An image state above a polarizable sheet in a pressing field

A sheet with screening length r₀ = 100 gives v = 0.25/z − 0.25∫₀^∞ e^(−t) dt/(z + 50t). In atomic units H = −½ d²/dz² + V on the continuum z > 0, with a hard wall at 0 and V = −v + 0.001z. Enclose E, the lowest level.

Bounds are rounded outwards (lower ones down, upper ones up), and coefficients so as to raise the parabola. Gaps and percentages come from the printed numbers.

Near 0, v ≈ 0.25/z − 0.005 ln(28.07/z), and far out v ≈ 12.5/z² − 1250/z³. Since V ≥ −0.25/z, the Coulomb level with no nodes, n = 1, gives E ≥ −0.25²/(2·1²) = −1/32. V is concave in z², so it lies below the parabola −0.03396 + 0.0002972z² that touches at z = 7.8. Its frequency is ω = √0.0005944, so E ≤ −0.03396 + 1.5ω ≤ 0.00262.

The positive function ψ = z (z + 330)^(141.9) exp(−0.68z) has
  Hψ/ψ = V − 0.2312 + 0.25/z + 96.922/(z + 330) − 9996.855/(z + 330)².
Interval arithmetic shows that this exceeds −0.0161 everywhere, so by Barta's theorem E does too.
Some values, each from the unrounded v:
z | z·v | V | parabola | Hψ/ψ
0.2 | 0.245 | −1.22 | −0.0339 | −0.00432
0.6 | 0.238 | −0.397 | −0.0339 | −0.00937
1 | 0.233 | −0.232 | −0.0337 | −0.0115
3 | 0.213 | −0.0681 | −0.0313 | −0.0151
4 | 0.206 | −0.0475 | −0.0292 | −0.0156
6 | 0.194 | −0.0263 | −0.0233 | −0.0159
9 | 0.179 | −0.0109 | −0.00989 | −0.0154
10 | 0.175 | −0.00753 | −0.00424 | −0.0151
30 | 0.126 | 0.0258 | 0.234 | −0.00497

Temple's E ≥ ⟨H⟩ − variance/(ρ − ⟨H⟩) needs a floor ρ under all but one level. Counting nodes in a staircase below V gives ρ = 0.0164. The trial φ = z (1 + 0.04z)exp(−0.29z) has Hφ = z (−0.02885 − 0.001682z)exp(−0.29z) + (V + 0.25/z)φ, so ⟨H⟩ ≈ 0.03308 − 0.05401 + 0.00579 = −0.01514, the first term being kinetic, with variance 1.62e-6. Subtracting 1.62e-6/0.0315 gives E ≥ −0.01520.

Lehmann's and Ritz's bounds from z (1 + (α − 0.25)z)exp(−αz), with a geometric sequence of α chosen afresh in each row. The moments (uncertified) are Ritz's, and the variance is that of the mixture with the highest Temple bound. Gaps are relative to the last ⟨v⟩.
functions | first α | ratio | ⟨z⟩ | ⟨v⟩ | variance | lower | upper | gap/⟨v⟩ | seconds, given the α
1 | 0.29 | – | 5.79 | 0.0540 | 1.6e-6 | −0.015194 | −0.015141 | 9.8e-4 | 0.007
2 | 0.33 | 1.2 | 5.75 | 0.0539 | 7.9e-8 | −0.0151590 | −0.0151566 | 4.5e-5 | 0.009
3 | 0.33 | 1.2 | 5.74 | 0.0539 | 5.8e-8 | −0.0151586 | −0.0151568 | 3.3e-5 | 0.01
5 | 0.3 | 1.2 | 5.74 | 0.0539 | 9.5e-9 | −0.01515731 | −0.01515702 | 5.4e-6 | 0.01
8 | 0.2 | 1.3 | 5.74 | 0.0539 | 1.1e-9 | −0.015157070 | −0.015157034 | 6.7e-7 | 0.02
12 | 0.2 | 1.3 | 5.74 | 0.0539 | 7.4e-11 | −0.0151570366 | −0.0151570347 | 3.5e-8 | 0.03

So −0.0151570366 ≤ E ≤ −0.0151570347. Half of the variance comes from z < 1.7 with one function, and from z < 4.5 with 12. Relative to ⟨v⟩, the earlier lower bounds fall short of the best upper one by 30% (Coulomb) and 1.7% (Barta).

Varying r₀:
r₀ | parabola | lower | upper
35 | 0.00807 | −0.007024 | −0.007023
70 | 0.00434 | −0.012720 | −0.012718
100 | 0.00262 | −0.015158 | −0.015157
140 | 0.00114 | −0.017130 | −0.017129
280 | −0.00129 | −0.020258 | −0.020257